Closed-form bounds for a C₂₁H₁₅ radical with four hexagons in the Hubbard model

The molecule is C₂₁H₁₅, with the SMILES [CH2]c1cc2ccc3cc(C=C)ccc3c2c2ccccc12. Its 21 carbons, numbered in that order, have one π orbital each, and the 24 bonds are 1–2–…–11, 12–13–…–21, 2–21, 4–15, 7–14, 9–12 and 16–21. The Hamiltonian is H = −t Σ hᵢⱼ + U Σ nᵢ↑nᵢ↓, where hᵢⱼ = Σσ (c†ᵢσ cⱼσ + h.c.) hops along a bond. Here t = 1 and U = 1, so energies are in units of t.

We bracket E₀, the lowest energy of this finite lattice model with 21 π electrons, from the bond graph and its spectrum. Working figures are rounded, while bounds come from interval arithmetic.

Bounds are rounded outwards (lower ones down, upper ones up), and working figures to the nearest. Gaps and percentages come from the printed bounds, and a percentage after “at least” is rounded down.

The graph is bipartite, with the 11 atoms 1, 3, 5, 7, 9, 11, 13, 15, 17, 19 and 21 on one sublattice and 10 on the other, so by Lieb's theorem the ground state has spin 1/2. Its adjacency matrix A has one zero eigenvalue, and the others are ±x, where y = x² solves y¹⁰ − 24y⁹ + 241y⁸ − … + 148 = 0. So x = 2.5325, 2.2113, 1.8600, 1.6671, 1.4142, 1.3206, 1.0759, 0.8511, 0.6985 and 0.5865. Dropping the repulsion gives E₀ ≥ −2Σx ≥ −28.436.

Langer and Mattis's bound splits H − 5.25 by spin, into two copies of Tσ + 0.25Σsᵢ(nᵢσ − ½), where Tσ is one spin's hopping and sᵢ = 2nᵢ,−σ − 1 = ±1 is conserved. With s the diagonal matrix of those signs, each is at least −½tr√(A² + 0.0625 − 0.25(As + sA)). Changing sign on one sublattice reverses only the last term, so by concavity it can be dropped:
E₀ ≥ 5.25 − tr√(A² + 0.0625) ≈ 5.25 − 2(2.5448 + 2.2254 + 1.8767 + 1.6857 + 1.4361 + 1.3441 + 1.1046 + 0.8871 + 0.7419 + 0.6376) − 0.25 = −23.9680, and the certified bound is E₀ ≥ −23.968.

Counting closed walks avoids the eigenvalues. From tr A² = 48, Jensen's inequality gives E₀ ≥ 5.25 − 21√(16/7 + 0.0625) ≥ −26.931. The graph has 24 bonds, 35 two-bond paths, 51 three-bond paths, eight three-armed stars and four 6-cycles, so tr A⁴ = 2×24 + 4×35 = 188 and tr A⁶ = 2×24 + 12×35 + 6×51 + 12×8 + 12×4 = 918. The Gauss rule with these moments of y = x² has nodes at the roots of 822y² − 5127y + 4360, 1.016 and 5.221, with weights 14.659 and 6.341. It can only overestimate √(y + 0.0625), whose fourth derivative is negative, so E₀ ≥ −24.549, which recovers 80% of the 2.963 that Jensen lost.

For upper bounds, let the two spins fill the negative levels of −A with opposite staggered potentials ±Δ. At Δ = 0.05, with ω = √(x² + Δ²), each eigenvalue ±x contributes −x²/ω to the hopping energy and Δ/ω to the total staggered moment.

x | eigenvalues | ω | x²/ω | Δ/ω
2.5325 | 2 | 2.5330 | 2.5320 | 0.0197
2.2113 | 2 | 2.2119 | 2.2107 | 0.0226
1.8600 | 2 | 1.8607 | 1.8593 | 0.0269
1.6671 | 2 | 1.6678 | 1.6664 | 0.0300
1.4142 | 2 | 1.4151 | 1.4133 | 0.0353
1.3206 | 2 | 1.3215 | 1.3197 | 0.0378
1.0759 | 2 | 1.0771 | 1.0747 | 0.0464
0.8511 | 2 | 0.8526 | 0.8496 | 0.0586
0.6985 | 2 | 0.7003 | 0.6967 | 0.0714
0.5865 | 2 | 0.5886 | 0.5844 | 0.0849
0.0000 | 1 | 0.0500 | 0.0000 | 1.0000

The hopping energy is −28.4136, and the moment per atom is m = 0.08891. Each atom's double occupancy is (1 − mᵢ²)/4, and uneven moments only lower the total, so this spin-density wave's repulsion is at most 5.25(1 − m²) ≈ 5.2085, and E₀ ≤ −23.205. A self-consistent unrestricted determinant reaches −23.270, with |n↑ − n↓| = 0.57 (1), 0.29 (3), 0.11 (15), 0.07 (2), 0.04 (5, 21), 0.03 (4, 7, 9, 11, 13, 17, 19), 0.02 (6, 8, 16, 18, 20) and 0.01 (10, 12, 14) on the atoms in brackets.

A product of singlets puts the six-electron ground state on the hexagons {2, 3, 4, 15, 16, 21} and {7, 8, 9, 12, 13, 14} (at most −6.6011 each) and the two-electron one on 5–6, 10–11, 17–18 and 19–20 (0.5 − √4.25 = −1.5616 each), and leaves one electron on atom 1. The other eight bonds average to zero, so E₀ ≤ −19.448.

With the unrestricted determinant, −23.968 ≤ E₀ ≤ −23.270, a gap of 3.0% of that state's binding energy from separate atoms. A matrix-product state of bond dimension 200 reaches −23.607, so at least 48% of that gap is on the upper side. Redoing the closed-form constructions at other U gives:

U | E₀ ≥ | ≤ spin-density wave | ≤ product of singlets | gap to the best of these
0.5 | −26.071 | −25.816 | −21.612 | 0.99%
2 | −20.461 | −18.059 | −15.763 | 13%
4 | −15.511 | −10.974 | −10.651 | 41%
8 | −10.074 | −5.854 | −5.984 | 68%
16 | −5.680 | −2.981 | −3.105 | 83%